The mean square radius and mean inverse square radius of the relative motion of two trapped electrons, for l = 2

One particle moves in the 3D continuum with H = −½∇² + V, where V = 1/(2r) + r²/2. Its lowest state with angular momentum l = 2 is ψ, with energy E₀. Enclose the mean square radius ⟨r²⟩ and the mean inverse square radius ⟨1/r²⟩, using trial functions that are r² exp(−κr) times a polynomial of n terms. Bounds are rounded outwards. Widths are taken from the printed bounds; other table entries, intermediate steps and diagnostics use unrounded values.

The bound τ is rounded up, except where it multiplies another number. The table's energies E and the margin after “within” are rounded up too.

Dropping the repulsion leaves an oscillator, so the second l = 2 level is at least β = 11/2.

Take the radial trial function φ = (1 − 10r)g, with g = r² exp(−5r/2). Averages over the density g²r² are [rᵏ] = (k + 6)!/(720×5ᵏ). Hφ = hg, with h = 38/r − 865/8 + 125r/4 + r²/2 − 5r³. The squared norm is 1 − 28 + 224 = 197, while [(1 − 10r)h] = 95/3 − 3905/8 + 3115/2 − 17472/25 − 1008/25 + 2016/5 = 18361/24 ≈ 765.042 and [h²] = 14645543/4800 ≈ 3051.15. So E ≈ 3.8835, which before rounding leaves the variance σ² ≈ 0.40683. By Temple and Eckart, φ's angle to ψ has tan θ ≤ τ = σ/(β − E) = 0.63783/1.6165 ≈ 0.3946.

A small angle alone does not bound an unbounded A. But expanding ⟨ψ|A|φ⟩ about either state shows that their means differ by at most τ(Δ + Δ_ψ), where Δ and Δ_ψ are the standard deviations of A in φ and ψ. For A = r², φ has ⟨A⟩ = 728/197 ≈ 3.695 and ⟨A²⟩ = 97776/4925, so Δ = 2.489. The gap limits ψ's spread: Aψ's excited part has the energy ½⟨A′²⟩, so Δ_ψ² ≤ ⟨A′²⟩/(2(β − E)) = 1.237⟨r²⟩. The unknown X = ⟨r²⟩ then obeys X ≤ 4.678 + 0.4389√X, so X ≤ 5.729. From below, A ≥ 0 is enough (Weinhold): ⟨A⟩ ≥ ⟨ψ|A|φ⟩²/3.695 ≥ (3.695 − 0.3946×2.489)²/(3.695(1 + τ²)) ≈ 1.723.

For A = 1/r², Hardy's inequality for l = 2 gives A ≤ 8T/25. As V ≥ 0, the kinetic energy obeys T ≤ H. The error δ = φ − ψ cos θ has ‖δ‖² ≤ τ²/(1 + τ²) = 0.135 and, by Temple, ⟨δ|H − E₀|δ⟩ = E − E₀ ≤ σ²/(β − E) = 0.252. So ⟨δ|T|δ⟩ ≤ (0.252 + 0.135×3.883) ≈ 0.78. In φ, ⟨A⟩ = 505/1182 ≈ 0.4272, and since √⟨A⟩ is a norm, cos θ √⟨A⟩ in ψ is within 0.498 of 0.6536. That gives [0.02, 1.54].

Each row takes the round κ with the least τ, in a range set by a numerical estimate of ⟨r⟩, with round coefficients up to n = 2 and Ritz vectors beyond, all evaluated in exact rationals. The times leave out the search:
n | κ | ms | E | σ | τ | ⟨r²⟩ in φ | in ψ | ⟨1/r²⟩ in φ | in ψ
1 | 7/4 | 0.6 | 4.10864 | 1.26 | 0.906 | 4.571 | [0.2, 11.5] | 0.4083 | [0.00, 4.77]
2 | 5/2 | 0.6 | 3.88347 | 0.638 | 0.395 | 3.695 | [1.72, 5.73] | 0.4272 | [0.02, 1.54]
3 | 3 | 1 | 3.82882 | 0.386 | 0.231 | 3.832 | [2.69, 4.93] | 0.3806 | [0.099, 0.888]
4 | 11/3 | 2 | 3.80488 | 0.268 | 0.158 | 3.695 | [2.99, 4.39] | 0.3805 | [0.167, 0.697]
6 | 7/2 | 3 | 3.79778 | 0.0747 | 0.0439 | 3.656 | [3.48, 3.84] | 0.3794 | [0.311, 0.456]
8 | 7/2 | 4 | 3.79723 | 0.0249 | 0.0146 | 3.651 | [3.59, 3.71] | 0.3793 | [0.355, 0.404]
12 | 13/3 | 25 | 3.79718 | 0.00129 | 0.000761 | 3.6504 | [3.6474, 3.6535] | 0.3793 | [0.3780, 0.3806]

The last intervals are 0.17% and 0.69% of their middles wide. Finite differences (uncertified) give ⟨r²⟩ = 3.650 and ⟨1/r²⟩ = 0.3793, and the rest of the spectrum from 5.78, so β keeps 86% of the gap. The worked φ's true tan θ is 0.15, against 0.40. For ⟨r²⟩, the true Δ_ψ is 1.92, against the last row's bound of 2.08.